Testing eight moments of four fermion modes

The c are fermion operators, and n = c†c. Does any state have these means?
  (a) ⟨n₂⟩ = 0.16, ⟨n₃⟩ = 0.36, ⟨n₄⟩ = 0.8, ⟨n₁n₃⟩ = 0.04, ⟨n₂n₄⟩ = 0, ⟨c†₂c₄⟩ = −0.06, ⟨n₄c†₁c₃⟩ = −0.42, ⟨c†₁c†₂c₄c₃⟩ = 0.2
  (b) ⟨n₂⟩ = 0.96, ⟨n₃⟩ = 0.44, ⟨n₄⟩ = 0.26, ⟨n₁n₃⟩ = 0.34, ⟨n₂n₄⟩ = 0.16, ⟨c†₂c₄⟩ = 0.04, ⟨n₄c†₁c₃⟩ = −0.12, ⟨c†₁c†₂c₄c₃⟩ = 0.24
  (c) ⟨n₂⟩ = 0.6, ⟨n₃⟩ = 0.7, ⟨n₄⟩ = 0.4, ⟨n₁n₃⟩ = 0.4, ⟨n₂n₄⟩ = 0.4, ⟨c†₂c₄⟩ = −0.2, ⟨n₄c†₁c₃⟩ = 0, ⟨c†₁c†₂c₄c₃⟩ = 0.2
  (d) ⟨n₂⟩ = 0.1, ⟨n₃⟩ = 0.85, ⟨n₄⟩ = 0.9, ⟨n₁n₃⟩ = 0.05, ⟨n₂n₄⟩ = 0.05, ⟨c†₂c₄⟩ = −0.05, ⟨n₄c†₁c₃⟩ = 0.2, ⟨c†₁c†₂c₄c₃⟩ = −0.2

(a) For A = x₁·c†₁c₃ + x₂·c†₄c₂ + x₃·n₄ with real x, every state has ⟨A†A⟩ = xᵀMx ≥ 0 (the G condition). Here Mᵢⱼ is the real part of ⟨Oᵢ†Oⱼ⟩, for the operators O in A. The given means are real, so the adjoint of each operator has the same mean:
  M₁₁ = ⟨n₃⟩ − ⟨n₁n₃⟩; M₁₂ = ⟨c†₁c†₂c₄c₃⟩; M₁₃ = ⟨n₄c†₁c₃⟩
  M₂₂ = ⟨n₂⟩ − ⟨n₂n₄⟩; M₂₃ = ⟨c†₂c₄⟩
  M₃₃ = ⟨n₄⟩
With the given numbers, M = [[0.32, 0.2, −0.42], [0.2, 0.16, −0.06], [−0.42, −0.06, 0.8]]. No principal 2 × 2 minor is negative. Completing squares,
  50xᵀMx = (1/8)(10x₁ + 8x₂ − 3x₃)² + (1/56)(14x₁ − 69x₃)² − (323/7)x₃².

The squared forms are independent, so a negative coefficient makes xᵀMx negative for some x, and no state has these means. For example, A = n₄ + 2c†₁c₃ − c†₄c₂ demands ⟨n₂⟩ + 4⟨n₃⟩ + ⟨n₄⟩ − 2⟨c†₂c₄⟩ − 4⟨n₁n₃⟩ − ⟨n₂n₄⟩ + 4⟨n₄c†₁c₃⟩ − 4⟨c†₁c†₂c₄c₃⟩ ≥ 0, but 0.16 + 4·0.36 + 0.8 − 2·(−0.06) − 4·0.04 + 4·(−0.42) − 4·0.2 = −0.12.

(b) With the given numbers, M = [[0.1, 0.24, −0.12], [0.24, 0.8, 0.04], [−0.12, 0.04, 0.26]]. Completing squares,
  50xᵀMx = (1/5)(5x₁ + 12x₂ − 6x₃)² + (1/70)(28x₂ + 41x₃)² − (255/14)x₃².

No state has these means: A = n₄ + 2c†₁c₃ − c†₄c₂ demands ⟨n₂⟩ + 4⟨n₃⟩ + ⟨n₄⟩ − 2⟨c†₂c₄⟩ − 4⟨n₁n₃⟩ − ⟨n₂n₄⟩ + 4⟨n₄c†₁c₃⟩ − 4⟨c†₁c†₂c₄c₃⟩ ≥ 0, but 0.96 + 4·0.44 + 0.26 − 2·0.04 − 4·0.34 − 0.16 + 4·(−0.12) − 4·0.24 = −0.06.

(c) With the given numbers, M = [[0.3, 0.2, 0], [0.2, 0.2, −0.2], [0, −0.2, 0.4]]. Completing squares,
  10xᵀMx = (−x₂ + 2x₃)² + (2x₁ + x₂)² − x₁².

No state has these means: A = −n₄ + c†₁c₃ − 2c†₄c₂ demands 4⟨n₂⟩ + ⟨n₃⟩ + ⟨n₄⟩ + 4⟨c†₂c₄⟩ − ⟨n₁n₃⟩ − 4⟨n₂n₄⟩ − 2⟨n₄c†₁c₃⟩ − 4⟨c†₁c†₂c₄c₃⟩ ≥ 0, but 4·0.6 + 0.7 + 0.4 + 4·(−0.2) − 0.4 − 4·0.4 − 4·0.2 = −0.1.

(d) With the given numbers, M = [[0.8, −0.2, 0.2], [−0.2, 0.05, −0.05], [0.2, −0.05, 0.9]]. Completing squares,
  20xᵀMx = (−4x₁ + x₂ − x₃)² + 17x₃².

No square has a negative coefficient, which proves nothing by itself. But the means are those of −|1100⟩ + |1010⟩ + |1001⟩ + |0101⟩ + 4|0011⟩ (created in the order of the modes), of squared norm 20.